Boundary terms in a cluster bound for the extended Hubbard model on the simple cubic lattice at n = 5/6

Spin-½ electrons move on an infinite three-dimensional lattice. The bond vectors, in the lattice basis, are (1,0,0), (0,1,0), (0,0,1). Each site has six bonds.

  H = Σ_bonds [−t T_ij + V n_i n_j] + Σ_sites U d_i,

with T_ij = Σ_σ (c†_iσ c_jσ + h.c.), n_i = n_i↑ + n_i↓ and d_i = n_i↑ n_i↓. Here t = 1, V = 1 and U = 12. There are n = 5/6 electrons per site, and e is the ground-state energy per site.

Take the cluster 000 001 010 011 100, with sites numbered 1 to 5 in that order. Sites are named by position, so 100 is the site at (1,0,0). Which equalities between the means of equivalent operators raise its lower bound on e most, starting from equal weights?

Bounds are rounded outwards (lower ones down, upper ones up). Gaps and percentages come from the printed numbers.

Averaging a ground state over the lattice's symmetries keeps its energy and gives equivalent terms equal means. So if a cluster operator h has the same total coefficient, for each type of term, as one cell of H − μ Σ n_i, then e − (5/6)μ = ⟨h⟩, which is at least the lowest level λ of h over all sectors of particle number and Sᶻ. Each bound has its own best μ, and a cluster's means refer to a mixture of the lowest states of h with the right density. The cluster has the bonds 12 13 15 24 34. Equal weights give
  h = −0.6(T_12 + T_13 + T_15 + T_24 + T_34) + 2.4(d_1 + d_2 + d_3 + d_4 + d_5) + 0.6(n_1 n_2 + n_1 n_3 + n_1 n_5 + n_2 n_4 + n_3 n_4) − μ[0.2(n_1 + n_2 + n_3 + n_4 + n_5)],
and e ≥ −0.2842 at μ ≈ 8.00. The largest sector has 100 states. Some of the means that should agree are (uncertified)
  d_1 0.081, d_2 0.035, d_4 0.119, d_5 0.164;
  T_12 0.663, T_15 1.383, T_24 1.060;
  n_1 n_2 0.464, n_1 n_5 0.729, n_2 n_4 0.483;
  n_1 0.814, n_2 0.662, n_4 0.926, n_5 1.103.

Upper bounds come from trial states. Uncorrelated sites, filled at random so as to minimize just the on-site terms, have energy 25/12. A Hartree–Fock state in a tripled cell (local spins up to 0.37, hardly any net spin) gives e ≤ 1.3395. Separate rods holding 2/3 of the bonds, in matrix-product states of bond dimension 120, give e ≤ 1.3318. A gap is the distance from a lower bound to 1.3318, relative to the energy 25/12 − 1.3318 ≈ 0.7515 gained over the uncorrelated sites.

If operators F and G are equivalent in the lattice, a multiple of F − G may be added to h, and the best one forces ⟨F⟩ = ⟨G⟩. Below, operators are averaged over the permutations generated by (2 3). We write S_i for the spin at i, X_ij = Σ_σ (c†_iσ c_jσ + h.c.) n_i,−σ, Y_ij = Σ_σ (c†_iσ c_jσ + h.c.)(n_i,−σ − n_j,−σ)² and S_ij = ½ c†_i σ c_j + h.c. (σ being the Pauli matrices). For the five types of operator whose means disagree most, among simple ones on up to three orbitals, imposing just the most violated relation gives
  T_23 − T_14, with mean 0.929: e ≥ −0.2820;
  Y_15 − Y_12, with mean 0.900: e ≥ −0.2752;
  n_1 T_23 − n_2 T_14, with mean 0.829: e ≥ −0.2821;
  n_5 T_23 − n_2 T_35, with mean 0.822: e ≥ −0.2809;
  T_15 − T_12, with mean 0.720: e ≥ −0.2756.
Each step below makes such trials and keeps the best, reoptimizing all coefficients. An arrow is a translation, and ~ another symmetry.
step | F | G | their sites | ⟨F⟩, ⟨G⟩ before | both after | lower bound | its rise as a share of the starting gap
1 | Y_15 | Y_12 | 000 100 ~ 000 001 | 1.244, 0.344 | 0.430 | −0.2752 | 0.6%
2 | n_2 n_5 | n_1 n_4 | 001 100 ~ 000 011 | 0.974, 0.315 | 0.712 | −0.1921 | 5.1%
3 | n_4 T_23 | n_1 T_25 | 011 001 010 ~ 000 001 100 | 0.284, −0.087 | −0.027 | −0.1704 | 1.3%
4 | n_4 | n_1 | 011 → 000 | 0.935, 0.720 | 0.826 | −0.1266 | 2.7%
5 | X_41 | X_25 | 011 000 ~ 001 100 | 0.192, 0.019 | 0.102 | −0.0895 | 2.3%
6 | X_54 | X_45 | 100 011 ~ 011 100 | −0.042, −0.153 | −0.103 | −0.0800 | 0.6%
7 | S_1·S_2 | S_1·S_5 | 000 001 ~ 000 100 | −0.148, −0.247 | −0.172 | −0.0658 | 0.9%
8 | X_15 | X_42 | 000 100 ~ 011 001 | 0.378, 0.257 | 0.319 | −0.0501 | 1.0%
9 | S_1·S_23 | S_1·S_25 | 000 001 010 ~ 000 001 100 | −0.070, −0.175 | −0.147 | −0.0351 | 0.9%

At step 2 the largest mismatch, 0.729 between n_2 T_14 and n_4 T_23, would have gained 0.0358, against 0.0831 for the one kept. Steps 1, 2, 3, 5, 6, 7, 8 and 9 bring in operators that h did not contain. Rounded to three decimals, the final certificate, at μ = 7.659, adds to h
  0.087(Y_15 − Y_12) + 0.438(n_2 n_5 − n_1 n_4) + 0.209(n_4 T_23 − n_1 T_25) + 0.396(n_4 − n_1) + 0.605(X_41 − X_25) + 0.186(X_54 − X_45) + 0.308(S_1·S_2 − S_1·S_5) + 0.217(X_15 − X_42) + 0.293(S_1·S_23 − S_1·S_25).
With 0, 1, 2, … electrons the lowest levels are about 0.00, −2.92, −5.31, −6.16, −6.418, −6.417, −5.60, −3.70, −1.11, 3.42, 8.68. The proved minimum gives e ≥ −6.4177 + 7.659 × 5/6 = −0.0352. A separate certificate, not shown, has less rounded coefficients, and its own minimum over all particle numbers gives −0.0351.

Optimizing the weights of H's terms imposes 10 relations and gives −0.0159. Whole families, with P_ij = c†_i↑ c†_i↓ c_j↓ c_j↑ + h.c. and R_kij = c†_k↑ c†_k↓ (c_i↓ c_j↑ + c_j↓ c_i↑) + h.c., add to that:
family | more relations | lower bound | share of that gap closed
+ X_ij | 10 | 0.0880 | 7.7%
+ S_k·S_ij | 12 | 0.0697 | 6.4%
+ R_kij | 12 | 0.0402 | 4.2%
+ n_k S_i·S_j | 12 | 0.0350 | 3.8%
+ n_k T_ij | 12 | 0.0294 | 3.4%
+ Y_ij | 4 | 0.0261 | 3.1%
+ d_k S_i·S_j | 12 | 0.0247 | 3.0%
+ T_ij | 2 | 0.0245 | 3.0%
+ d_k T_ij | 12 | 0.0201 | 2.7%
+ n_i d_j | 10 | 0.0092 | 1.9%
+ S_i·S_j | 4 | −0.0016 | 1.1%
+ n_k n_i n_j | 4 | −0.0046 | 0.8%
+ n_i n_j | 2 | −0.0051 | 0.8%
+ d_i d_j | 4 | −0.0059 | 0.7%
+ P_ij | 4 | −0.0077 | 0.6%
+ the families on up to two orbitals together | 40 | 0.1225 | 10%
+ the families on up to three orbitals together | 116 | 0.2087 | 17%
The first eight families' largest mismatches at the optimized weights are X_23 0.177 against X_25 0.015; S_2·S_45 0.160 against S_1·S_45 −0.101; R_514 −0.070 against R_425 −0.123; n_4 S_2·S_3 0.052 against n_1 S_2·S_5 −0.025; n_5 T_23 0.340 against n_2 T_35 0.067; Y_23 0.162 against Y_25 0.017; d_5 S_1·S_2 −0.004 against d_1 S_2·S_4 −0.012; T_23 0.311 against T_25 0.060.
The last row took 11 s from a warm start, and the nine chosen relations reach 51% of its gain over their starting point.

The gap 1.1231 of the best bound splits among the terms of H by the difference of their uncertified means:
term | coefficient per site | mean in the bound | in the best trial state | part of the gap
d_i | 12 | 0.0663 | 0.0209 | −0.545
T_ij | −3 | 0.8035 | 0.3152 | 1.465
n_i n_j | 3 | 0.6080 | 0.6756 | 0.203

Result: 0.2087 ≤ e ≤ 1.3318, a gap of 149%. The lower bound comes from adding the families on up to three orbitals together, by a separate certificate that is not shown. The best mean-field energy found, 1.3395, is too high by 0.0077 to 1.1308.